²⁹Si in the d5/2–s1/2–d3/2 shell model with a Gaussian force, spin 5/2

²⁹Si is modelled as six protons and seven neutrons outside an inert ¹⁶O core, in the finite basis of the orbits 0d5/2, 1s1/2 and 0d3/2 at ε = 0, 0.9 and 5.1 MeV. They interact only through the force v exp(−r₁₂²/b²), for oscillator orbitals of length b, with v = −30, −30, 6 and 6 MeV in triplet-even, singlet-even, triplet-odd and singlet-odd states. Bound E, the lowest of the 12,878 levels with spin I = 5/2.

Bounds are rounded outwards (lower ones down, upper ones up). Gaps come from the printed numbers, and each set of other percentages is rounded to sum to 100%, counting any unlisted rest.

Diagonal elements of the interaction V, in MeV:
d5/2–d5/2, J = 0…5: −2.31, −1.21, −0.68, −1.12, −0.30, −2.35
d5/2–s1/2, J = 2, 3: −0.76, −2.32 (T = 0) and −1.28, 0.28 (T = 1)
d5/2–d3/2, J = 1…4: −3.13, −1.85, −0.94, −2.35 (T = 0) and 0.43, −0.17, 0.21, −1.84 (T = 1)
s1/2–s1/2, J = 0, 1: −2.44, −2.44
s1/2–d3/2, J = 1, 2: −2.32, −1.28 (T = 0) and 0.28, −0.76 (T = 1)
d3/2–d3/2, J = 0…3: −1.40, −1.21, −0.35, −1.93
Between J = 0 pairs in d5/2, s1/2, d3/2, V ≈ [−2.31, −0.80, −2.23; −0.80, −2.44, −0.66; −2.23, −0.66, −1.40].

Average over all determinants of protons (d5/2)⁶, neutrons (d5/2)⁶ (s1/2)¹. Pair counts times means of the unrounded V, isospin 0 then 1, are 21·(−1.779) + 45·(−0.561) for d5/2–d5/2 and 3·(−1.668) + 9·(−0.371) for d5/2–s1/2. With Σε = 0.9, this centroid, taken without regard to spin, is −70.05.

H is the sum over 78 pairs of V + (ε₁ + ε₂)/12, whose lowest eigenvalues, with their (J, T), are at least −4.349 (0, 1), −4.332 (1, 0), −3.071 (3, 0) and −2.916 (2, 1). So E ≥ 78·(−4.349) ≥ −339.23. By Sasaki's bound one pair state holds at most (13 − 1)/2 = 6 pairs, so filling the multiplets gives E ≥ 18·(−4.349) + 18·(−4.332) + 42·(−3.071) ≥ −285.24.

Minimizing ⟨H⟩ over two-body density matrices that obey necessary conditions gives a lower bound. Coupled to good angular momentum, the matrix has 63 entries, with ⟨I²⟩ = 35/4 (which fixes the spin only on average) and ⟨T²⟩ ≥ 3/4. D, Q and G require ⟨O†O⟩ ≥ 0 for O = aa, a†a† and a†a, and T1 and T2 require ⟨O†O + OO†⟩ ≥ 0 for a†a†a† and a†a†a, in blocks labelled by the rank and isospin of O. Where a row's optimum clearly violates a block not yet imposed, one is named.
conditions | blocks, largest size | E ≥ | gap | violated eigenvalue | time
D | 10, 5 | −270.55 | 2150% | G(1, 0): −12 | 30 ms
DQ | 20, 5 | −195.40 | 1307% | G(1, 0): −4.5 | 50 ms
DG | 22, 8 | −87.20 | 92% | Q(3, 0): −0.17 | 70 ms
DQG | 32, 8 | −86.00 | 79% | T2(3/2, 1/2): −0.17 | 0.1 s
+T1 | 45, 22 | −85.08 | 69% | T2(5/2, 1/2): −0.11 | 0.2 s
+T2 | 60, 66 | −82.84 | 44% | – | 1 s
From above, diagonalization (64,299 states, 11 s) gives −78.96. So −82.84 ≤ E ≤ −78.96 MeV, with the lower bound from the +T2 row, whose own certificate isn't printed. Gaps to that upper bound are shares of 8.91 MeV, the trial state's gain below the centroid.

In the trial state, the DQG certificate's squares make up its gap of 7.04 MeV (G 84%, Q 14%, D 2%). Of its 12 G blocks, these matter most. Listed, from unrounded values, are the lowest eigenvalue at the DQ optimum, the MeV lost if the block is dropped, its squares' value in the trial state, and the main transitions in its leading square.
block | eigenvalue | loss | value | transitions
(1, 0) | −4.50 | 28 | 0.57 | 48% d3/2→d5/2, 16% s1/2→s1/2, 13% d3/2→d3/2
(1, 1) | −2.14 | 12 | 1.77 | 47% d3/2→d5/2, 22% d5/2→d5/2, 15% s1/2→s1/2
(2, 1) | −0.99 | 3.1 | 0.89 | 35% d3/2→d5/2, 23% d3/2→s1/2, 18% s1/2→d5/2
(3, 0) | −3.33 | 2.1 | 0.83 | 47% d3/2→d5/2, 19% d5/2→s1/2, 16% d3/2→d3/2
(2, 0) | −3.87 | 1.6 | 0.62 | 43% d3/2→d5/2, 33% d3/2→s1/2, 10% s1/2→d3/2
(3, 1) | −0.84 | 0.69 | 1.01 | 27% d5/2→d5/2, 23% d3/2→d5/2, 22% d5/2→s1/2
(4, 0) | −2.00 | 0.17 | 0.19 | 76% d3/2→d5/2, 24% d5/2→d3/2

The orbits' occupations (uncertified), and the number of pairs in the fullest J = 0 isotriplet:
optimum | d5/2 | s1/2 | d3/2 | pairs
DQ | 6.26 | 2.00 | 4.74 | 34.81
DQG | 8.06 | 2.82 | 2.12 | 3.16
+T1 | 8.16 | 2.84 | 2.00 | 3.08
+T2 | 8.52 | 3.04 | 1.44 | 2.91
diagonalization | 8.62 | 3.29 | 1.09 | 2.66

With ⟨H⟩ ≤ −78.96 added, the last rung proves that the lowest state has, on average, 6.48 to 10.81 nucleons in d5/2, 0.72 to 4.00 in s1/2 and 0.14 to 3.40 in d3/2. So d5/2 holds at least 1.19 fewer than the 12 of simple filling.